Necessary and sufficient conditions for the Woods–Saxon well of radius 2 to bind in two dimensions

In the continuum in two dimensions, H = −∇² − g v(r) (ħ = 1, mass ½), with v(r) = 1/(1 + e^(r − 2)). For angular momenta m = 1, 2, 3, 4, 5, 7 and 15, bound the coupling at which the first bound state appears.

Bounds and their coefficients are rounded outwards (lower bounds down, sufficient couplings up). The table of lower bounds and the errors come from the printed numbers.

With t = ln r and λ = m, a sector binds exactly when some w(t), which stands for the radial function, has ∫(w′² + λ²w²) dt < g∫q w² dt, where q = r²v. Hölder's inequality and the sharp Sobolev inequality on the line then require g^p I(p) ≥ C(2λ)^(2p−1), with I(p) = ∫q^p dt and C = p^p Γ(p)²/((p − 1)^(p−1) Γ(2p)) (Glaser–Martin–Grosse–Thirring). p = 1 is Bargmann's condition.

I(1) = ∫ r/(1 + e^(r − 2)) dr ≈ 3.51392, so g ≥ 0.56916λ
I(5/4) = ∫ r^(3/2)/(1 + e^(r − 2))^(5/4) dr ≈ 3.85350, so g ≥ 0.87635λ^(6/5)
I(3/2) = ∫ r²/(1 + e^(r − 2))^(3/2) dr ≈ 4.33703, so g ≥ 0.96025λ^(4/3)
I(2) = ∫ r³/(1 + e^(r − 2))² dr ≈ 5.76028, so g ≥ 0.96222λ^(3/2)
I(3) = ∫ r⁵/(1 + e^(r − 2))³ dr ≈ 11.2390, so g ≥ 0.86205λ^(5/3)
I(4) = ∫ r⁷/(1 + e^(r − 2))⁴ dr ≈ 23.4565, so g ≥ 0.77969λ^(7/4)
I(6) = ∫ r¹¹/(1 + e^(r − 2))⁶ dr ≈ 112.227, so g ≥ 0.67933λ^(11/6)
p → ∞ is Hardy's bound. q peaks at r ≈ 2.85, where dq/dr = 2r/(1 + e^(r − 2)) − r²e^(r − 2)/(1 + e^(r − 2))² vanishes, and q ≤ 8065/3316 gives g ≥ 0.41115λ².

The resulting lower bounds on g are:
m | p = 1 | 5/4 | 3/2 | 2 | 3 | 4 | 6 | ∞
1 | 0.569 | 0.876 | 0.960 | 0.962 | 0.862 | 0.779 | 0.679 | 0.411
2 | 1.13 | 2.01 | 2.41 | 2.721 | 2.736 | 2.62 | 2.42 | 1.64
3 | 1.70 | 3.27 | 4.15 | 4.99 | 5.379 | 5.331 | 5.09 | 3.70
4 | 2.27 | 4.62 | 6.09 | 7.69 | 8.68 | 8.821 | 8.62 | 6.57
5 | 2.84 | 6.04 | 8.21 | 10.7 | 12.60 | 13.035 | 12.98 | 10.2
7 | 3.98 | 9.05 | 12.8 | 17.8 | 22.0 | 23.48 | 24.067 | 20.1
15 | 8.53 | 22.5 | 35.5 | 55.8 | 78.6 | 89.1 | 97.3 | 92.5

Any trial w gives a sufficient coupling, the left side's integral over the right's. Calogero's has a kink at r = R, and the Sobolev optimizers are smooth.
m = 1: min(r/R, R/r) with R = 2.7 gives 2/1.6576, or 1.207. sech(ln(r/2.5)) gives (8/3)/2.69418, or 0.9898.
m = 2: min(r/R, R/r)² with R = 2.7 gives 4/1.0402, or 3.85. sech²(ln(r/2.6)) gives (32/5)/2.27897, or 2.809.
m = 3: min(r/R, R/r)³ with R = 2.8 gives 6/0.74645, or 8.04. sech²(3 ln(r/2.7)/2) gives (48/5)/1.77631, or 5.4045.
m = 4: min(r/R, R/r)⁴ with R = 2.8 gives 8/0.57813, or 13.84. sech³(4 ln(r/2.7)/3) gives (512/35)/1.65415, or 8.8436.
m = 5: min(r/R, R/r)⁵ with R = 2.9 gives 10/0.46969, or 21.3. sech³(5 ln(r/2.8)/3) gives (128/7)/1.39145, or 13.142.
m = 7: min(r/R, R/r)⁷ with R = 2.9 gives 14/0.34095, or 41.1. sech⁵(7 ln(r/2.8)/5) gives (1024/33)/1.28759, or 24.100.
m = 15: min(r/R, R/r)¹⁵ with R = 2.9 gives 30/0.16139, or 186. sech⁸(15 ln(r/2.8)/8) gives (196608/2431)/0.798399, or 101.30.

A validated node count gives the true thresholds, and relative errors are measured from the middle of its interval. The table has them for the better upper bound and for the best finite p above. Its last columns share out the latter's loss, unless that is negligible, between the two inequalities, in the true state (uncertified).
m | between | upper bound's error | p | its error | Hölder's share | Sobolev's
1 | 0.98033 and 0.98034 | 0.97% | 2 | 1.9% | 69% | 31%
2 | 2.7790 and 2.7791 | 1.1% | 3 | 1.5% | 63% | 37%
3 | 5.39748 and 5.39749 | 0.13% | 3 | 0.34% | 73% | 27%
4 | 8.83696 and 8.83697 | 0.075% | 4 | 0.18% | 73% | 27%
5 | 13.0981 and 13.0982 | 0.33% | 4 | 0.48% | 62% | 38%
7 | 24.0864 and 24.0865 | 0.056% | 6 | 0.081% | 71% | 29%
15 | 100.929 and 100.930 | 0.37% | 6 | 3.6% | 53% | 47%